Three-index conditions on a few orbitals: N₂HO₂, (7e, 7o)

The model geometry is planar Cs, with these bond lengths in Å: N1–N2 1.24; N2–O1 1.27; N2–O2 1.25; N1–H 1.02. Angles: O1–N2–N1 123°, O2–N2–N1 130°, H–N1–N2 107°. Dihedral: O1–N2–N1–H 180°. H is the Coulomb Hamiltonian of 7 electrons in the 7 natural orbitals of a ²A′ CASSCF/def2-SVP solution, with 12 inner orbitals (9 a′, 3 a″) kept full. This finite model is defined by its integrals in double precision, and its lower bounds say nothing about the continuum.

Orbitals (Cs labels; main atomic weights; outer means beyond the valence shells):
1 (a′): mixed; O2 2p 75%
2 (a′): σ(N1–N2); N1 2p 42%, N2 2p 32%
3 (a′): σ(N2–O1); O1 2p 54%, N2 2p 34%
4 (a′): O1 2p
5 (a′): σ*(N2–O1); O1 2p 34%, N2 2p 30%, N2 2s 18%
6 (a′): σ*(N1–N2); N1 2p 38%, N2 2p 29%
7 (a″): outer

The determinant Φ with occupations |2221000⟩ and unpaired spins up lies at −258.7668 hartree. E is H's lowest doublet eigenvalue, in millihartree (mEh) from there, and −E will be called the correlation energy. On which orbitals must T1 and T2′ be imposed to mend the DQG lower bound?

Energy bounds are rounded outwards (lower ones down, upper ones up). The gaps and percentages that follow come from the printed numbers.

⟨H⟩ is linear in the one- and two-electron density matrices (the moments), so its minimum under conditions that every state obeys is a lower bound, here certified in interval arithmetic. The minimizing moments are called the optimum. With annihilators a, occupations n = a†a and their total N, ⟨B†B⟩ ≥ 0 for any linear combination B of monomials aa (D), a†a† (Q) or a†a (G). For aaa (T1) or a†aa (T2), the three-electron terms cancel in ⟨B†B + BB†⟩ ≥ 0. T2′ is ⟨B†B + CC†⟩ ≥ 0, where C is of type a†aa and B adds single annihilators to it. With S_z = S = 1/2, the sum rules are ⟨X(N↑ − 4)⟩ = ⟨X(N↓ − 3)⟩ = ⟨XS₊⟩ = 0 for X = 1 or a†a.

Full CI (420 ²A′ functions) gives a state Ψ with the leading weights |2221000⟩ 0.980, |2201200⟩ 0.0093, |2021020⟩ 0.0040, |1212100⟩ 0.0015, |2211100⟩ 0.0012, |2111110⟩ 0.00078 and occupations 1.998, 1.988, 1.976, 1.002, 0.024, 0.011, 0.001. Ψ proves E ≤ −48.4440 and is numerically exact, so a lower bound's gap to that is its own slack. DQG gives E ≥ −50.77 in 1.7 s, a gap of 2.326 mEh, or 4.8% of the correlation energy.

Restricted to k orbitals, T1 and T2′ are matrices with one row for each operator, or C(2k,3) + 2k C(2k,2) + 2k rows. The DQG optimum, with (uncertified) occupations 1.996, 1.988, 1.975, 1.002, 0.025, 0.012, 0.001, violates them by over 10⁻⁵ on 7 of the 21 pairs, 31 of the 35 triples and 35 of the 35 quadruples of orbitals. An eigenvalue is the least value of a condition's mean square over B with coefficients of norm 1. Each line below adds the conditions on one of the most violated sets to DQG, or on all sets of a size at once, as separate matrices.
orbitals | rows | lowest eigenvalue | E ≥ | DQG gap closed
{2,5} | 32 | −0.00020 | −50.77 | 0%
{1,4} | 32 | −0.00010 | −50.77 | 0%
{2,3,5} | 116 | −0.00069 | −50.70 | 3.0%
{2,5,6} | 116 | −0.00064 | −50.73 | 1.7%
{3,5,6} | 116 | −0.00059 | −50.75 | 0.9%
{2,3,5,6} | 288 | −0.0017 | −50.081 | 30%
{1,3,5,6} | 288 | −0.0011 | −50.63 | 6.0%
{1,2,5,6} | 288 | −0.0011 | −50.64 | 5.6%
{2,3,4,6} | 288 | −0.0011 | −50.56 | 9.0%
all pairs | 672 | – | −50.76 | 0.4%
all triples | 4060 | – | −50.57 | 8.6%

Now grow the best of those quadruples, 2 [σ(N1–N2)], 3 [σ(N2–O1)], 5 [σ*(N2–O1)] and 6 [σ*(N1–N2)], by adding each time the orbital that exposes the lowest eigenvalue. The DQG optimum violates T1 on the set. Take B₁ = a₆↓a₅↓a₂↑ and B₂ = a₆↓a₅↑a₂↓ (braces are anticommutators).
rounded mean of | Ψ | DQG
{B₁†, B₁} = n₂↑n₅↓n₆↓ + (1−n₂↑)(1−n₅↓)(1−n₆↓) = 1 − n₂↑ − n₅↓ − n₆↓ + n₂↑n₅↓ + n₂↑n₆↓ + n₅↓n₆↓ | 0.00085 | 0.00024
{B₂†, B₂} = n₂↓n₅↑n₆↓ + (1−n₂↓)(1−n₅↑)(1−n₆↓) | 0.00087 | −0.00009
{B₁†, B₂} = [n₆↓ + (1−n₆↓)]a†₂↑a†₅↓a₅↑a₂↓ = a†₂↑a†₅↓a₅↑a₂↓ | 0.00005 | 0.00041
The last column's −0.00009 for B₂ is already impossible, and the cross term makes it worse. For B = B₁ − B₂, ⟨B†B + BB†⟩ = 0.00024 − 0.00009 − 2×0.00041 = −0.00067, against 0.00162 in Ψ.
The DQG optimum violates T2′ on the set. Take B₁ = a†₃↑a₆↓a₂↓ and B₂ = a†₂↑a₆↓a₂↓.
rounded mean of | Ψ | DQG
{B₁†, B₁} = n₂↓(1−n₃↑)n₆↓ + (1−n₂↓)n₃↑(1−n₆↓) = n₃↑ − n₂↓n₃↑ + n₂↓n₆↓ − n₃↑n₆↓ | 0.00099 | 0.00047
{B₂†, B₂} = (1−n₂↑)n₂↓n₆↓ + n₂↑(1−n₂↓)(1−n₆↓) | 0.00063 | 0.00019
{B₁†, B₂} = −[n₂↓n₆↓ − (1−n₂↓)(1−n₆↓)]a†₂↑a₃↑ = (1 − n₂↓ − n₆↓)a†₂↑a₃↑ | −0.00023 | −0.00059
In the last column the cross term's size exceeds the Cauchy–Schwarz limit √(0.00047×0.00019) = 0.00030. For B = B₁ + B₂, ⟨B†B + BB†⟩ = 0.00047 + 0.00019 − 2×0.00059 = −0.00052, against 0.00116 in Ψ. With 288 rows on {2,3,5,6} (1.5 s), E ≥ −50.081: 30% of the DQG gap is closed.

Adding orbital 1, 4 or 7 would expose an eigenvalue of −0.0012, −0.0012 or −0.00032, so 4 [O1 2p] is next. The previous optimum violates T1 on the enlarged set. Take B₁ = a₅↓a₅↑a₄↓ and B₂ = a₄↓a₃↓a₃↑.
rounded mean of | Ψ | optimum
{B₁†, B₁} = n₄↓n₅↑n₅↓ + (1−n₄↓)(1−n₅↑)(1−n₅↓) = 1 − n₄↓ − n₅↑ − n₅↓ + n₄↓n₅↑ + n₄↓n₅↓ + n₅↑n₅↓ | 0.98547 | 0.98522
{B₂†, B₂} = n₃↑n₃↓n₄↓ + (1−n₃↑)(1−n₃↓)(1−n₄↓) | 0.00977 | 0.00927
{B₁†, B₂} = [n₄↓ + (1−n₄↓)]a†₅↑a†₅↓a₃↓a₃↑ = a†₅↑a†₅↓a₃↓a₃↑ | −0.09585 | −0.09625
In the last column the cross term's size exceeds the Cauchy–Schwarz limit √(0.98522×0.00927) = 0.09557. For B = B₁ + 10B₂, ⟨B†B + BB†⟩ = 0.98522 + 100×0.00927 − 20×0.09625 = −0.01278, against 0.04547 in Ψ.
The previous optimum violates T2′ on the enlarged set. Take B₁ = a†₄↓a₆↑a₃↑ and B₂ = a†₄↓a₆↑a₂↑.
rounded mean of | Ψ | optimum
{B₁†, B₁} = n₃↑(1−n₄↓)n₆↑ + (1−n₃↑)n₄↓(1−n₆↑) = n₄↓ − n₃↑n₄↓ + n₃↑n₆↑ − n₄↓n₆↑ | 0.00594 | 0.00526
{B₂†, B₂} = n₂↑(1−n₄↓)n₆↑ + (1−n₂↑)n₄↓(1−n₆↑) | 0.00060 | 0.00025
{B₁†, B₂} = [(1−n₄↓)n₆↑ − n₄↓(1−n₆↑)]a†₃↑a₂↑ = −(n₄↓ − n₆↑)a†₃↑a₂↑ | 0.00129 | 0.00130
In the last column the cross term's size exceeds the Cauchy–Schwarz limit √(0.00526×0.00025) = 0.00115. For B = B₁ − 4B₂, ⟨B†B + BB†⟩ = 0.00526 + 16×0.00025 − 8×0.00130 = −0.00114, against 0.00522 in Ψ. With 580 rows on {2,3,4,5,6} (3.5 s), E ≥ −49.571: 52% of the DQG gap is closed.

Adding orbital 1 or 7 would expose an eigenvalue of −0.0011 or −0.00027, so 1 [mixed] is next. The previous optimum violates T1 on the enlarged set. Take B₁ = a₆↓a₄↓a₃↓, B₂ = a₅↓a₄↓a₃↓ and B₃ = a₅↓a₄↓a₁↓.
rounded mean of | Ψ | optimum
{B₁†, B₁} = n₃↓n₄↓n₆↓ + (1−n₃↓)(1−n₄↓)(1−n₆↓) = 1 − n₃↓ − n₄↓ − n₆↓ + n₃↓n₄↓ + n₃↓n₆↓ + n₄↓n₆↓ | 0.00997 | 0.00991
{B₂†, B₂} = n₃↓n₄↓n₅↓ + (1−n₃↓)(1−n₄↓)(1−n₅↓) | 0.00047 | 0.00038
{B₃†, B₃} = n₁↓n₄↓n₅↓ + (1−n₁↓)(1−n₄↓)(1−n₅↓) | 0.00013 | 0.00006
{B₁†, B₂} = [n₃↓n₄↓ − (1−n₃↓)(1−n₄↓)]a†₆↓a₅↓ = −(1 − n₃↓ − n₄↓)a†₆↓a₅↓ | 0.00108 | 0.00101
{B₁†, B₃} = [n₄↓ + (1−n₄↓)]a†₃↓a†₆↓a₅↓a₁↓ = a†₃↓a†₆↓a₅↓a₁↓ | 0.00044 | 0.00076
{B₂†, B₃} = [n₄↓n₅↓ − (1−n₄↓)(1−n₅↓)]a†₃↓a₁↓ = −(1 − n₄↓ − n₅↓)a†₃↓a₁↓ | 0.00001 | −0.00020
For B = B₁ − 3B₂ − 5B₃, the last column gives ⟨B†B + BB†⟩ = 0.00991 + 9×0.00038 + 25×0.00006 − 6×0.00101 − 10×0.00076 − 30×0.00020 = −0.00483, against 0.00687 in Ψ. With 1,024 rows on {1,2,3,4,5,6} (11 s), E ≥ −48.5521: 95% of the DQG gap is closed.

Orbital 7 [outer] comes last. The previous optimum violates T2′ on the enlarged set. Take B₁ = n₇↑a₅↓, B₂ = n₇↓a₅↓ and B₃ = a†₇↑a₇↓a₆↑.
rounded mean of | Ψ | optimum
{B₁†, B₁} = n₅↓n₇↑ + (1−n₅↓)n₇↑ = n₇↑ | 0.000469 | 0.000496
{B₂†, B₂} = n₅↓n₇↓ + (1−n₅↓)n₇↓ | 0.000469 | 0.000492
{B₃†, B₃} = n₆↑(1−n₇↑)n₇↓ + (1−n₆↑)n₇↑(1−n₇↓) | 0.000000 | 0.000012
{B₁†, B₂} = n₅↓n₇↑n₇↓ + (1−n₅↓)n₇↑n₇↓ = n₇↑n₇↓ | 0.000469 | 0.000490
{B₁†, B₃} = a†₅↓a†₇↑a₇↑a†₇↑a₇↓a₆↑ = a†₅↓a†₇↑a₇↓a₆↑ | 0.000000 | 0.000024
{B₂†, B₃} = a†₇↑a₇↓a₆↑a†₅↓a†₇↓a₇↓ = −a†₅↓a†₇↑a₇↓a₆↑ | 0.000000 | −0.000024
For B = B₁ − B₂ − B₃, the last column gives ⟨B†B + BB†⟩ = 0.000496 + 0.000492 + 0.000012 − 2×0.000490 − 2×0.000024 − 2×0.000024 = −0.000076, against 0.000000 in Ψ. With 1,652 rows on {1,2,3,4,5,6,7} (14 s), E ≥ −48.4670: 99.0% of the DQG gap is closed, and 0.0230 mEh (0.047% of the correlation energy) is left.

So 5 of the 7 orbitals, with 35% of the rows, bring 52% of what all 7 gain.